A strict-correlation bound on the ground state of two electrons hopping on 5 sites of a simple cubic lattice

A finite lattice model has two spin-polarized electrons, at most one per site. The sites are A (0,0,0), B (0,1,0), C (0,0,1), D (0,1,1), E (0,2,1). The softened Coulomb pair energy 180/(r + 1) is rounded to w = 90, 75, 60, 56 at squared distances r² = 1, 2, 4, 5. An attraction −w to each of B and C (−130 on the site itself) gives the rounded site energies v = A −180, B −205, C −205, D −180, E −135. With n_i counting the particles on site i, the Hamiltonian is Ĥ = T + Σ v_i n_i + W, where W is the total repulsion and T hops with amplitude −t = −10 along the bonds AB, AC, BD, CD, DE. E₀ is its lowest eigenvalue.

Bounds are rounded outwards (lower ones down, upper ones up). Gaps come from the printed numbers.

The pair energies are
   B  C  D  E
A 90 90 75 56
B    75 90 75
C       90 60
D          90

Upper bounds. Without hopping, the best configuration (list of occupied sites) is BC, with repulsion 75 and site energy −410, so E₀ ≤ −335. A trial vector from diagonalizing 10 states gives E₀ ≤ −343.39, with ⟨n⟩ = A 0.07, B 0.92, C 0.92, D 0.08, E 0.002 (rounding makes them total 1.99). Gaps are relative to the 8.39 that hopping gains.

Lower bounds. For any potential u, Ĥ = (T + Σ (v_i + u_i) n_i) + (W − Σ u_i n_i). The first part describes free fermions, and is at least the sum of its lowest filled levels, which are rounded down here. The second is classical, and is at least its minimum over the 10 configurations.
1. Take u = 0. The filled levels sum to −216.24 − 205.00 = −421.24. The classical minimum is 56, at AE. So E₀ ≥ −365.24 (gap 260%).
2. Take u = −v, which leaves bare hopping. The filled levels sum to −21.36 − 6.63 = −27.99. The classical minimum is 75 − 410 = −335, at BC. So E₀ ≥ −362.99 (gap 234%).
3. Take the mean field of the trial occupations, Σ_{j≠i} w_ij ⟨n_j⟩, rounded and shifted: u = (89, 0, 0, 88, 52). The filled levels sum to −208.44 − 205.00 = −413.44. The classical minimum is 75 − 177 = −102, at AD. So E₀ ≥ −515.44 (gap 2051%).
4. Maximize over u, which is Kohn–Sham theory with the strictly correlated functional, and round: u = (17, 18, 18, 19, 0). The filled levels sum to −198.28 − 187.00 = −385.28. The classical minimum is 75 − 36 = 39, at AD (tied with AE and BC). So E₀ ≥ −346.28 (gap 34%).

Before u is rounded, mixtures of the free ground states and of the classical minima share one density, A 0.12, B 0.88, C 0.88, D 0.12, E 0.003 (uncertified). The determinant of the filled levels is itself a trial state, with energy at most −342.6. The gap of 2.89 has two sources: the trial vector lies 0.64 above step 4's sum of levels and 2.25 above its classical minimum. Six of the vector's likeliest configurations are
configuration | repulsion W | Σu | W − Σu above its minimum | probability
BC | 75 | 36 | 0 | 0.849
CD | 90 | 37 | 14 | 0.039
BD | 90 | 37 | 14 | 0.038
AB | 90 | 35 | 16 | 0.036
AC | 90 | 35 | 16 | 0.036
CE | 60 | 18 | 3 | 0.0010

Changing the hopping, with u optimized anew and each gap relative to that hopping's gain:
t | E₀ ≥, with u = 0 | E₀ ≥, best u | E₀ ≤ | gap
2 | −354.7 | −335.626 | −335.396 | 58%
5 | −357.6 | −338.54 | −337.37 | 49%
10 | −365.3 | −346.28 | −343.39 | 34%
20 | −384.2 | −365.26 | −360.39 | 19%
50 | −446.0 | −427.08 | −420.85 | 7.3%
200 | −855.4 | −840.44 | −836.21 | 0.84%